24 spin-polarized fermions on Haldane's sphere at 2l = 30 with Gaussian repulsion in the n = 1 level

N = 24 spin-polarized fermions share the 31 orbitals of one Landau level on a sphere, a finite shell with l = 15. That is the value 2l = (5/4) N of the conjugate Laughlin ν = 4/5 state. With n_m the number of pairs of angular momentum 2l − m (m odd), and Haldane's pseudopotentials V_m as coefficients,
H = 0.132 n₁ + 0.069 n₃ + 0.021 n₅ + 0.005 n₇ + 0.001 n₉.
These are the rounded values for exp(−r²/2) in the n = 1 Landau level, with r the chord in magnetic lengths ℓ and radius √14. There is no neutralizing background. Bound the ground-state energy E.

Bounds are rounded outwards (lower ones down, upper ones up), and the certificate's constant down. Gaps come from the printed numbers, and the shares of the excess are rounded to sum to 100%.

The 15 numbers n_m ≥ 0 sum to 276. Spread evenly over the pair states they give 7.676, the mean energy of all 2,629,575 states. The occupations 0111111111111000001111111111110 of the L_z orbitals give E ≤ 7.363. An unrestricted determinant (0.1 s) gives E ≤ 7.281. The best vector in 48,417 occupation states (22 s) gives E ≤ 7.219. Gaps to the best upper bound are given as shares of the 0.457 gained below that mean.

Minimizing ⟨H⟩ over mean n_m, under conditions that every state obeys, bounds E from below. The rank-k density multipole has the square G_k = 24 + 2 Σ R_k(m) n_m ≥ 0, where the 6j symbol in R_k(m) = 31(−1)^m{15 15 30−m; 15 15 k} makes it a polynomial in x = (30 − m)(31 − m)/480 − 1: R₁ = x, R₂ = (480 x² + x − 160)/319. The seven holes form h_m = n_m − (17/31) w_m ≥ 0 pairs in a channel of w_m states, so n₁ ≥ 1003/31, n₃ ≥ 935/31, n₅ ≥ 867/31 and so on.
With G₁ alone, the minimum 0.266 has n₉ ≈ 266.34 and n₁₁ = 396/41, where R₁ ≈ −0.038, −0.208 and G₁ = 0. Dually, with rounded multipliers, every V_m ≥ 0.0012 + 0.0059 R₁, and Σ R_k n_m ≥ −12, so E ≥ 276·0.0012 − 12·0.0059 ≥ 0.260.
With G₁ and G₂ alone, the minimum 2.938 has n₅ ≈ 118.54, n₇ ≈ 89.74 and n₂₉ ≈ 67.73, where R₂ ≈ −0.312, −0.467, 0.988 and G₁ = G₂ = 0. Dually, again with rounded multipliers, every V_m ≥ 0.0144 + 0.0506 R₁ + 0.0364 R₂, so E ≥ 276·0.0144 − 12·0.0870 ≥ 2.930.
With G₁, …, G₃ alone, the minimum 6.241 has n₁ ≈ 27.35, n₅ ≈ 125.33, n₁₇ ≈ 103.76 and n₁₉ ≈ 19.56, where R₃ ≈ 0.136, −0.426, 0.337, 0.139 and G₁ = G₂ = G₃ = 0.
With G₁, …, G₄ alone, the minimum 6.669 has n₁ ≈ 43.83, n₅ ≈ 13.32, n₇ ≈ 120.89, n₁₇ ≈ 5.48 and n₁₉ ≈ 92.49, where R₄ ≈ −0.174, −0.042, 0.289, −0.422, −0.393 and G₁ = G₂ = G₃ = G₄ = 0.
Each row gives the bound, and the multipole that its minimum violates most, both from unrounded n_m.
conditions | E ≥ | gap | worst multipole | time
G_k, k ≤ 1 | 0.266 | 1521% | G₂ = −251 | <1 ms
G_k, k ≤ 2 | 2.938 | 937% | G₃ = −249 | <1 ms
G_k, k ≤ 3 | 6.241 | 214% | G₄ = −99 | <1 ms
G_k, k ≤ 4 | 6.669 | 120% | G₇ = −107 | 1 ms
G_k, k ≤ 5 | 6.669 | 120% | G₇ = −107 | 1 ms
G_k, k ≤ 6 | 6.671 | 120% | G₇ = −139 | 1 ms
G_k, k ≤ 8 | 6.790 | 94% | G₉ = −117 | 2 ms
G_k, k ≤ 10 | 7.014 | 45% | G₁₄ = −58 | 5 ms
G_k, k ≤ 12 | 7.018 | 44% | G₁₄ = −55 | 7 ms
G_k, k ≤ 16 | 7.024 | 43% | G₁₇ = −7.2 | 10 ms
G_k, k ≤ 20 | 7.032 | 41% | all ≥ 0 | 10 ms
all G_k, holes | 7.159 | 13% | all ≥ 0 | 40 ms
Onsager's choice, subtracting the potential's own multipole expansion, gives 6.906 (gap 68%).

A rounded certificate for the full linear program subtracts
0.01518 G₁ + 0.01212 G₂ + 0.00433 G₃ + 0.0006 G₆ + 0.00031 G₇ + 0.00003 G₁₂ + 0.00006 G₁₈ + 0.00004 G₁₉ + 0.08086 h₁ + 0.04039 h₃ + 0.00708 h₅ + 0.00019 h₁₁ + 0.00025 h₁₃ + 0.00007 h₂₇
from H, leaving the constant 3.257489 and pair energies ≥ 0.014132. So E ≥ 276·0.014132 + 3.257489 ≥ 7.157. The best trial state's excess of 0.062 over that sits, by unrounded values, in h₅ (55%), G₃ (17%), G₂ (9%), G₆ (6%) and h₃ (5%), with the other 8% in smaller terms. The unrounded certificate, which isn't printed, proves the stronger 7.159.

For cubic O, O†O + OO† has no three-body part, so it constrains the n_m too. Its positivity for O = a†a†a† (T1: 41 blocks up to 5×5, 50 ms) leaves the bound as it is. Adding O = a†a†a (T2: 45 blocks up to 15×15, 0.2 s) gives 7.201 (gap 3.9%). In all, 7.201 ≤ E ≤ 7.219, with the lower bound from the run with T2, whose own certificate isn't printed.

The mean n_m for m ≤ 19 at each optimum, and the structure factor from all the unrounded n_m (uncertified):
m | x | spread evenly | linear program | + T1, T2 | best trial
1 | 0.81 | 35.02 | 32.35 | 32.35 | 32.36
3 | 0.58 | 32.65 | 30.16 | 30.16 | 30.23
5 | 0.35 | 30.27 | 27.97 | 31.61 | 32.63
7 | 0.15 | 27.90 | 39.34 | 31.93 | 30.01
9 | −0.04 | 25.52 | 23.94 | 26.19 | 26.23
11 | −0.21 | 23.15 | 21.39 | 22.60 | 23.03
13 | −0.36 | 20.77 | 19.19 | 20.01 | 20.35
15 | −0.50 | 18.40 | 17.14 | 17.73 | 18.01
17 | −0.62 | 16.03 | 15.47 | 15.87 | 15.90
19 | −0.73 | 13.65 | 15.23 | 13.74 | 13.80
G_k/24 for k = 1, …, 12, linear program: 0, 0, 0, 0.53, 0.75, 0, 0, 0.34, 0.54, 0.47, 0.09, 0.
+ T1, T2: 0.00, 0.01, 0.06, 0.49, 0.52, 0.20, 0.18, 0.24, 0.36, 0.33, 0.29, 0.28.
Best trial: 0.00, 0.02, 0.10, 0.44, 0.47, 0.27, 0.21, 0.23, 0.28, 0.33, 0.34, 0.33.

Adding ⟨H⟩ ≤ 7.219 and extremizing each quantity proves that every ground state has 32.35 ≤ ⟨n₁⟩ ≤ 32.69, 30.16 ≤ ⟨n₃⟩ ≤ 30.87, 4.38 ≤ ⟨G₅⟩ ≤ 18.14 and G₁ ≤ 0.733. As L(L + 1) = 240 G₁, its angular momentum is L ≤ 12, out of a possible 84.